A lower bound worked in full for the o-benzyne radical anion (C₆H₄⁻) with C4–H2 at 1.6 Å, (3e, 3o)

The model geometry is planar C2v, with these bond lengths in Å: C1–C2 1.36; C1–C6, C2–C3 1.38; C3–C4, C5–C6 1.40; C4–C5 1.38; C3–H1, C6–H4 1.10; C4–H2, C5–H3 1.09. Angles: C5–C4–C3 120°, H2–C4–C3 120°, H1–C3–C4 119°. From there C4–H2 is set to 1.6 Å, the pieces moving rigidly. H is the Coulomb Hamiltonian of 3 electrons in the 3 natural orbitals of a ²A′ CASSCF/6-31G solution, with 19 inner orbitals (16 a′, 3 a″) kept full.

Orbitals (Cs labels; main atomic weights):
1 (a′): σ(C4–H2); H2 1s 53%, C4 2p 38%
2 (a′): in-plane π*(C1–C2); C1 2p 53%, C2 2p 17%
3 (a′): σ*(C4–H2); H2 1s 46%, C4 2p 38%

With E_pq = Σ_σ a†_pσ a_qσ, and leaving out the constant energy of the nuclei and inner orbitals, H = Σ h_pq E_pq + ½ Σ (pq|rs)(E_pq E_rs − δ_qr E_ps). The integrals below, rounded to whole millihartrees (mEh), define this finite model, whose lower bounds say nothing about the continuum. Those not related to them by permutation symmetry are zero.
h₁₁ = −970, h₂₂ = −403, h₃₃ = −595, h₁₃ = −2, h₂₃ = −50
(11|11) = 526, (22|22) = 466, (33|33) = 549, (11|22) = 144, (11|33) = 521, (22|33) = 152
(12|12) = 4, (13|13) = 162, (23|23) = 6
(11|12) = −19, (11|13) = −19, (11|23) = 33, (12|13) = 16, (12|22) = 21, (12|23) = −3, (12|33) = −17, (13|22) = 24, (13|23) = −10, (13|33) = −1, (22|23) = −23, (23|33) = 33

Enclose its lowest doublet energy E by a trial state and a certificate short enough to check.

Energy bounds are rounded outwards (lower ones down, upper ones up), and floors on eigenvalues and the certificate's constant are rounded down. Gaps come from the printed energies.

The determinant Φ with occupations |210⟩ has E₀ = 2h₁₁ + h₂₂ + (11|11) + 2(11|22) − (12|12) = −1533. These orthogonal functions have its spin:
E₃₁²Φ/2, with coupling to Φ (13|13) = 162, lies −2h₁₁ + 2h₃₃ − (11|11) + (33|33) − 2(11|22) + 2(22|33) + (12|12) − (23|23) = 787 above it
E₂₁E₃₁Φ, with coupling to Φ (12|13) = 16, lies −2h₁₁ + h₂₂ + h₃₃ − (11|11) + (22|22) − 2(11|22) + 2(22|33) + (12|12) − (23|23) = 896 above it
On Φ and these, H − E₀ has the lower triangle [0; 162, 787; 16, −40, 896]. The coefficients 1, −0.2, −0.03 give E ≤ −1533 − 33.9536/1.0409 ≤ −1565.61. Full CI, which is numerically exact, gives E ≤ −1565.957, so the correlation energy E₀ − E is 32.957 mEh.

On 3 electrons, H is a sum over pairs of K = (h + h′)/2 + v, where h and h′ act on the pair's two electrons and v is their repulsion. A doublet has on average 1.5 singlet and 1.5 triplet pairs. Each costs at least K's lowest eigenvalue for its spin (the D condition). The normalized pair 11 has 2×(−970)/2 + 526 = −444.0, and 12 has (−970 − 403)/2 + 144 ± 4. Here are K's blocks, as rounded lower triangles, each with a floor on its eigenvalues that was proved by exact elimination.
Singlet 11, 12, 13, 22, 23, 33: [−444.0; −26.9, −538.5; −28.3, 24.0, −99.5; 4.0, 29.7, −4.2, 63.0; 22.6, 20.0, −27.0, −67.9, −341.0; 162.0, −14.1, −2.8, 6.0, 11.3, −46.0] ≥ −554.4
Triplet 12, 13, 23: [−546.5; −8.0, −423.5; −26.0, −7.0, −353.0] ≥ −550.6
So E ≥ −1.5×554.4 − 1.5×550.6 = −1657.5, a gap of 278% of the correlation energy.

Holes give the Q condition. The full shell has the Fock elements F₁₁ = −970 + 526 + 2×144 − 4 + 2×521 − 162 = 720, F₂₂ = −403 + 466 + 2×144 − 4 + 2×152 − 6 = 645, F₃₃ = −595 + 549 + 2×521 − 162 + 2×152 − 6 = 1132, F₁₂ = −22, F₁₃ = 29 and F₂₃ = 10, and the energy tr(h + F) = 529. Its 3 holes have −F for h and the same repulsion, and form 1.5 singlet and 1.5 triplet pairs.
Singlet 11, 12, 13, 22, 23, 33: [−194.0; −11.3, −534.5; −47.4, 44.0, −243.0; 4.0, 45.3, −4.2, −179.0; 22.6, 6.5, −16.0, −39.6, −730.5; 162.0, −14.1, −21.9, 6.0, 39.6, −583.0] ≥ −745.3
Triplet 12, 13, 23: [−542.5; 12.0, −567.0; −12.5, 4.0, −742.5] ≥ −743.5
So E ≥ 529 − 1.5×745.3 − 1.5×743.5 = −1704.2, a gap of 419%.

Subtracting squares first does better. Let γ_pq = ⟨E_pq⟩ and Γ_pq,rs = Σ_στ ⟨a†_pσ a†_qτ a_sτ a_rσ⟩ = Γ_qp,sr = Γ_rs,pq in a real state, so that ⟨H⟩ = Σ h_pq γ_pq + ½ Σ (pr|qs) Γ_pq,rs. ‖B‖² is ⟨B†B⟩ summed over any spin components, and P†_pq = a†_p↑a†_q↓ + a†_q↑a†_p↓ (one term if p = q).
s₁ = ‖P†₁₁ + 0.2P†₃₃ − 0.1P†₁₂ + 0.04P†₂₃‖² = 1.0632 − 1.01γ₁₁ − 0.0116γ₂₂ − 0.0416γ₃₃ + 0.2γ₁₂ + 0.008γ₁₃ − 0.016γ₂₃ + 0.5Γ₁₁,₁₁ + 0.01Γ₁₂,₁₂ + 0.01Γ₁₂,₂₁ + 0.0016Γ₂₃,₂₃ + 0.0016Γ₂₃,₃₂ + 0.02Γ₃₃,₃₃ − 0.2Γ₁₁,₁₂ + 0.08Γ₁₁,₂₃ + 0.2Γ₁₁,₃₃ − 0.008Γ₁₂,₂₃ − 0.008Γ₁₂,₃₂ − 0.04Γ₁₂,₃₃ + 0.016Γ₂₃,₃₃
s₂ = ‖P†₁₃ − 0.62P†₁₁ − 0.13P†₃₃‖² = 2.4013 − 1.3844γ₁₁ − 1.0169γ₃₃ + 1.5γ₁₃ + 0.1922Γ₁₁,₁₁ + Γ₁₃,₁₃ + Γ₁₃,₃₁ + 0.00845Γ₃₃,₃₃ − 1.24Γ₁₁,₁₃ + 0.0806Γ₁₁,₃₃ − 0.26Γ₁₃,₃₃
s₃ = ‖P†₁₃ + 0.1P†₁₂‖² = 2.02 − 1.01γ₁₁ − 0.01γ₂₂ − γ₃₃ − 0.2γ₂₃ + 0.01Γ₁₂,₁₂ + 0.01Γ₁₂,₂₁ + Γ₁₃,₁₃ + Γ₁₃,₃₁ + 0.2Γ₁₂,₁₃ + 0.2Γ₁₂,₃₁
s₄ = ‖P†₁₂ − 0.14P†₂₃ + 0.1P†₁₁ + 0.02P†₃₃‖² = 2.0496 − 1.01γ₁₁ − 1.0196γ₂₂ − 0.02γ₃₃ − 0.2γ₁₂ + 0.28γ₁₃ + 0.0056γ₂₃ + 0.005Γ₁₁,₁₁ + Γ₁₂,₁₂ + Γ₁₂,₂₁ + 0.0196Γ₂₃,₂₃ + 0.0196Γ₂₃,₃₂ + 0.0002Γ₃₃,₃₃ + 0.2Γ₁₁,₁₂ − 0.028Γ₁₁,₂₃ + 0.002Γ₁₁,₃₃ − 0.28Γ₁₂,₂₃ − 0.28Γ₁₂,₃₂ + 0.04Γ₁₂,₃₃ − 0.0056Γ₂₃,₃₃

In ⟨H⟩ − 362.3s₁ − 66.5s₂ − 127.9s₃ − 4.9s₄, these coefficients change:
constant: −1.0632×362.3 − 2.4013×66.5 − 2.02×127.9 − 2.0496×4.9 ≥ −813.29
γ₁₁: −970 + 1.01×362.3 + 1.3844×66.5 + 1.01×127.9 + 1.01×4.9 ≈ −377.89
γ₂₂: −403 + 0.0116×362.3 + 0.01×127.9 + 1.0196×4.9 ≈ −392.52
γ₃₃: −595 + 0.0416×362.3 + 1.0169×66.5 + 127.9 + 0.02×4.9 ≈ −384.31
γ₁₂: −0.2×362.3 + 0.2×4.9 = −71.48
γ₁₃: −4 − 0.008×362.3 − 1.5×66.5 − 0.28×4.9 ≈ −108.02
γ₂₃: −100 + 0.016×362.3 + 0.2×127.9 − 0.0056×4.9 ≈ −68.65
Γ₁₁,₁₁: 263 − 0.5×362.3 − 0.1922×66.5 − 0.005×4.9 ≈ 69.04
Γ₁₂,₁₂: 144 − 0.01×362.3 − 0.01×127.9 − 4.9 ≈ 134.2
Γ₁₂,₂₁: 4 − 0.01×362.3 − 0.01×127.9 − 4.9 ≈ −5.8
Γ₁₃,₁₃: 521 − 66.5 − 127.9 = 326.6
Γ₁₃,₃₁: 162 − 66.5 − 127.9 = −32.4
Γ₂₃,₂₃: 152 − 0.0016×362.3 − 0.0196×4.9 ≈ 151.32
Γ₂₃,₃₂: 6 − 0.0016×362.3 − 0.0196×4.9 ≈ 5.32
Γ₃₃,₃₃: 274.5 − 0.02×362.3 − 0.00845×66.5 − 0.0002×4.9 ≈ 266.69
Γ₁₁,₁₂: −38 + 0.2×362.3 − 0.2×4.9 = 33.48
Γ₁₁,₁₃: −38 + 1.24×66.5 = 44.46
Γ₁₁,₂₃: 32 − 0.08×362.3 + 0.028×4.9 ≈ 3.15
Γ₁₁,₃₃: 162 − 0.2×362.3 − 0.0806×66.5 − 0.002×4.9 ≈ 84.17
Γ₁₂,₁₃: 66 − 0.2×127.9 = 40.42
Γ₁₂,₂₃: −6 + 0.008×362.3 + 0.28×4.9 ≈ −1.73
Γ₁₂,₃₁: 32 − 0.2×127.9 = 6.42
Γ₁₂,₃₂: 48 + 0.008×362.3 + 0.28×4.9 ≈ 52.27
Γ₁₂,₃₃: −20 + 0.04×362.3 − 0.04×4.9 ≈ −5.7
Γ₁₃,₃₃: −2 + 0.26×66.5 = 15.29
Γ₂₃,₃₃: 66 − 0.016×362.3 + 0.0056×4.9 ≈ 60.23
Sharing each, unrounded, among its equal moments gives new integrals, and a new K.
Singlet 11, 12, 13, 22, 23, 33: [−239.80; −1.60, −256.81; −6.75, 6.26, −86.90; 4.00, 4.43, −4.24, 73.48; 2.23, −1.73, −44.87, −56.80, −231.77; 84.17, −4.03, −27.38, 6.00, 18.32, 149.08] ≥ −258.03
Triplet 12, 13, 23: [−245.20; −0.16, −22.10; 0.01, −24.87, −242.41] ≥ −245.22
So E ≥ −813.29 − 1.5×258.03 − 1.5×245.22 ≥ −1568.17, a gap of 6.7%, and with the short trial state −1568.17 ≤ E ≤ −1565.61.

What each square buys, with the weights optimized afresh each time:
square | E ≥ with those up to it | E ≥ with all but it
s₁ | −1611.0 | −1657.4
s₂ | −1589.2 | −1599.1
s₃ | −1569.3 | −1577.1
s₄ | −1568.2 | −1569.3

A semidefinite program over all squares of aa, a†a† and a†a (DQG) certifies −1565.984 (a gap of 0.082%, in 0.01 s). Adding T1 and T2′, the sums of two squares of cubic operators whose three-electron terms cancel, gives −1565.958 (exact but for rounding).